Is there a gap in a qubit chain with the moves 010 ↔ 101 and 011 ↔ 111?

Each site of an infinite chain has the states |0⟩, |1⟩, and H = Σhᵢ, where hᵢ acts on 3 consecutive sites as P₁ + P₂ + 2P₃, with orthogonal projectors on
P₁: 3|010⟩ − 2|101⟩
P₂: |011⟩ + |111⟩
P₃: the span of |100⟩, |110⟩
Bound Δ, the infimum of the positive spectrum over all finite defects and domain walls between zero-energy states.

All bounds are rounded outwards (lower ones down, upper ones up). The percentage width comes from the printed bounds, as does the percentage after “at least”, which is rounded down.

Up to period 3, the repeating pattern on which no term acts is 0.

Upper bounds. H maps a finite defect in such patterns only to other shapes and positions of it, and any positive level among these is at least Δ (z is the Bloch phase per step, tried at ±1). A search of hundreds of defects for low levels gave this example:
- …000 1 000… reaches more than 1000 shapes. Keeping 3, 10, 40, 200, 1000 of them, always adding the narrowest neighbour (widths up to 4, 5, 7, 9, 11), and minimizing ⟨H²⟩/⟨H⟩, which ignores zero modes, gives Δ ≤ 2.515, 2.48972, 2.48949, 2.48949, 2.48949, the last at z = −1.

On 4 sites, h₁+h₂ splits the strings on which it acts into connected classes:
0010 0011 0101 0111 1011 1111: [[18,0,−12,0,0,0], [0,13,0,13,0,0], [−12,0,26,0,−12,0], [0,13,0,26,0,13], [0,0,−12,0,21,13], [0,0,0,13,13,26]]/26, characteristic polynomial x(x − 1)(338x⁴ − 1352x³ + 1735x² − 766x + 94), eigenvalues 0, 0.200, 0.524, 1, 1.48, …
0100 1010 1101: [[35,−6,0], [−6,13,−6], [0,−6,30]]/13, characteristic polynomial 169x³ − 1014x² + 1823x − 870, eigenvalues 0.753, 2.41, 2.84
0110 1110: [[5,1], [1,5]]/2, eigenvalues 2, 3
1000 (and 1 more with this spectrum): 2
1100: 4

On 5 sites, h₁+h₂+h₃ has these classes:
the 13 strings connected to 00010: eigenvalues 0.105, 0.261, 0.598, 0.696, …
the 11 strings connected to 00100: eigenvalues 1.24, 2.05, 2.11, 2.36, …
01100 11100: [[9,1], [1,9]]/2, eigenvalues 4, 5
10000 (and 1 more with this spectrum): 2
11000 (and 1 more with this spectrum): 4

A short certificate, checked exactly, is M = 0.72{h₁,h₂} + 0.1{h₂,h₃} + 0.18{h₃,h₄} + 0.9{h₁,h₃} + 0.1{h₂,h₄} + {h₁,h₄} + ΣᵢΣ_P aᵢ(P) g(P) Pᵢ ≥ 0, where h = Σg(P) P:
projector | g | a₁, a₂, a₃, a₄ | g − Σa
P₁ | 1 | −1.09, 0.8, 0.2, 0.06 | 1.03
P₂ | 1 | −1.25, 0.2, 0.32, 0.7 | 1.03
P₃ | 2 | 0.43, 0.36, 0.21, −0.03 | 1.03
The anticommutators have total weight 1 at each distance up to 3, as in H², and farther terms commute and have products ≥ 0. So the translates of M add up to at most H² − 1.03H, and Δ ≥ 1.03.

Lower bounds. Let εₘ be the least nonzero level of m consecutive terms with open ends. Terms more than 2 apart commute, so their products are ≥ 0, and ‖h‖ ≤ 2. Squaring the block and adding its translates, as Knabe did, then gives Δ ≥ (mεₘ − 2² × 2)/(m − 2), which no length below makes positive. More flexibly, a semidefinite program makes Σᵢⱼhᵢhⱼ/(m − |i − j|) − γΣhᵢ/m + Y⊗1 − 1⊗Y ≥ 0 on the block, where Y acts on the excited states of m − 1 terms, within each class of strings that they connect. Over all translates Y cancels and only distant products are missing, so H² ≥ γH and Δ ≥ γ.
m | largest matrix | εₘ ≥ | in the class of | unknowns in Y | γ | seconds
3 | 13 | 0.1045 | 00010 | 27 | 0.181 | 0.04
4 | 54 | 0.1076 | 000010 | 164 | 2.18 | 0.09
5 | 118 | 0.1080 | 0000010 | 1495 | 2.48917 | 1
6 | 246 | 0.1080 | 00000010 | 7031 | 2.48946 | 60

What mattered at m = 5. Each version of that inequality is limited by a worst block state (uncertified), whose products at distance 0, 1, … add up to about the best γ, in units of its energy. With Y = 0 it has <1, 2, 38, 40, 20% of its energy on successive terms, whereas Y forces equal shares.
version | % of its energy in the leading parts of h | products by distance | γ
Y = 0 | P₂: 80, P₁: 19, P₃: 1 | 1.009, −1.030, −0.144, 0.034, 0.005 | none
no products beyond distance 2 | P₃: 50, P₂: 43, P₁: 7 | 1.505, 0.401, −0.480 | 1.42
full | P₃: 81, P₁: 19, the rest: <1 | 1.811, 0.682, −0.173, 0.163, 0.006 | 2.48917

So 2.48946 ≤ Δ ≤ 2.48949, a width of 0.0012% of the upper bound. The level ε₆ ≤ 0.1081, with ≈0, <1, 2, 34, 42, 22% of its energy on successive terms, lies at least 95% below Δ: the ends put it inside the bulk gap.